Is there a gap in a qutrit chain with the moves 01 ↔ 20 and 12 ↔ 21?

Each site of an infinite chain has the states |0⟩, |1⟩, |2⟩, and H = Σhᵢ, where hᵢ acts on 2 consecutive sites as P₁ + P₂ + 2P₃, with orthogonal projectors on
P₁: |01⟩ − |20⟩
P₂: 2|12⟩ − |21⟩
P₃: the span of |10⟩, |11⟩
Bound Δ, the infimum of the positive spectrum over all finite defects and domain walls between zero-energy states.

All bounds are rounded outwards (lower ones down, upper ones up). The percentage width comes from the printed bounds, as does the percentage after “at least”, which is rounded down.

The moves conserve the count N(1) + N(2). Up to period 3, the repeating patterns on which no term acts are 0 and 2.

Upper bounds. H maps a finite defect in such patterns only to other shapes and positions of it, and any positive level among these is at least Δ (z is the Bloch phase per step, tried at ±1). A search of hundreds of defects for low levels gave these examples:
- …000 11 000…, …000 201 000… and …000 22 000… form a closed class, which stays in place. On it 2H = [[9,−1,0], [−1,6,−1], [0,−1,1]]. Here the lowest level is at most 0.4015, a root of 4x³ − 32x² + 67x − 22.
- …000 1 000… and …000 2 000… form a closed class, which stays in place. On it 2H = [[5,−1], [−1,1]]. Here the lowest level is (3 − √5)/2 ≤ 0.3820.
- …222 1 222… only hops, in steps of 1. On it 5H = 5 − 2z − 2z⁻¹. At z = 1 this is 1/5.
- …000 1 222… reaches more than 1000 shapes. Keeping 3, 10, 40, 200, 1000 of them, always adding the narrowest neighbour (widths up to 2, 9, 39, 199, 999), and minimizing ⟨H²⟩/⟨H⟩, which ignores zero modes, gives Δ ≤ 0.252, 0.1849, 0.183504, 0.183504, 0.183504.

On 3 sites, h₁+h₂ splits the strings on which it acts into connected classes:
001 020: [[1,−1], [−1,1]]/2, eigenvalues 0, 1
010 200: [[5,−1], [−1,1]]/2, characteristic polynomial x² − 3x + 1, eigenvalues (3 − √5)/2, (3 + √5)/2
011 201 220: [[5,−1,0], [−1,2,−1], [0,−1,1]]/2, characteristic polynomial 4x³ − 16x² + 15x − 2, eigenvalues 0.159, 1.18, 2.66
012 021 202: [[13,−4,−5], [−4,2,0], [−5,0,5]]/10, characteristic polynomial x(5x² − 10x + 3), eigenvalues 0, (5 − √10)/5, (5 + √10)/5
100 (and 1 more with this spectrum): 2
101 120 210: [[25,−5,0], [−5,13,−4], [0,−4,22]]/10, characteristic polynomial (x − 1)(5x² − 25x + 31), eigenvalues 1, (25 − √5)/10, (25 + √5)/10
110 (and 1 more with this spectrum): 4
112 121 211: [[14,−2,0], [−2,5,−2], [0,−2,11]]/5, characteristic polynomial 25x³ − 150x² + 271x − 134, eigenvalues 0.805, 2.30, 2.90
122 212 221: [[4,−2,0], [−2,5,−2], [0,−2,1]]/5, eigenvalues 0, 3/5, 7/5

A short certificate, checked exactly, is M = 0.73{h₁,h₂} + 0.27{h₂,h₃} + {h₁,h₃} + ΣᵢΣ_P aᵢ(P) g(P) Pᵢ ≥ 0, where h = Σg(P) P:
projector | g | a₁, a₂, a₃ | g − Σa
P₁ | 1 | 0.47, 0.37, 0.09 | 0.07
P₂ | 1 | 0.16, 0.68, 0.09 | 0.07
P₃ | 2 | 0.05, 1.4, 0.48 | 0.07
The anticommutators have total weight 1 at each distance up to 2, as in H², and farther terms commute and have products ≥ 0. So the translates of M add up to at most H² − 0.07H, and Δ ≥ 0.07.

Lower bounds. Let εₘ be the least nonzero level of m consecutive terms with open ends. Terms more than 1 apart commute, so their products are ≥ 0, and ‖h‖ ≤ 2. Squaring the block and adding its translates, as Knabe did, then gives Δ ≥ (mεₘ − 2)/(m − 1), which no length below makes positive. Gosset and Mozgunov's weights j(m + 1 − j) on the terms give (75/77)(ε₈ − 2/15) at m = 8. More flexibly, a semidefinite program makes Σᵢⱼhᵢhⱼ/(m − |i − j|) − γΣhᵢ/m + Y⊗1 − 1⊗Y ≥ 0 on the block, where Y acts on the excited states of m − 1 terms, within each class of strings that they connect. Over all translates Y cancels and only distant products are missing, so H² ≥ γH and Δ ≥ γ.
m | largest matrix | εₘ ≥ | in the class of | Gosset–Mozgunov | unknowns in Y | γ | seconds
2 | 3 | 0.1593 | 011 | none | 4 | fails (≈ −0.32) | 0.02
3 | 6 | 0.1593 | 0011 | none | 32 | 0.1767 | 0.08
4 | 10 | 0.1593 | 00011 | none | 171 | 0.183503 | 0.2
5 | 20 | 0.1593 | 000011 | none | – | not run | 0.1
6 | 35 | 0.1593 | 0000011 | none | – | not run | 0.2
7 | 70 | 0.1593 | 00000011 | none | – | not run | 0.5
8 | 126 | 0.1593 | 000000011 | 0.0252 | – | not run | 2

What mattered at m = 4. Each version of that inequality is limited by a worst block state (uncertified), whose products at distance 0, 1, … add up to about the best γ, in units of its energy. With Y = 0 it has ≈0, ≈0, 59, 41% of its energy on successive terms, whereas Y forces equal shares.
version | % of its energy in the leading parts of h | products by distance | γ
Y = 0 | P₁: 78, P₃: 22 | 1.220, −1.408, ≈0, ≈0 | none
no products beyond distance 1 | P₁: 60, P₂: 35, P₃: 5 | 1.054, −1.069 | none
full | P₂: 83, P₁: 17 | 1.000, −0.817, ≈0, ≈0 | 0.183503

So 0.183503 ≤ Δ ≤ 0.183504, a width of under 0.001% of the upper bound. The level ε₈ ≤ 0.1594, with ≈0, ≈0, ≈0, ≈0, ≈0, ≈0, 61, 39% of its energy on successive terms, lies at least 13% below Δ: the ends put it inside the bulk gap.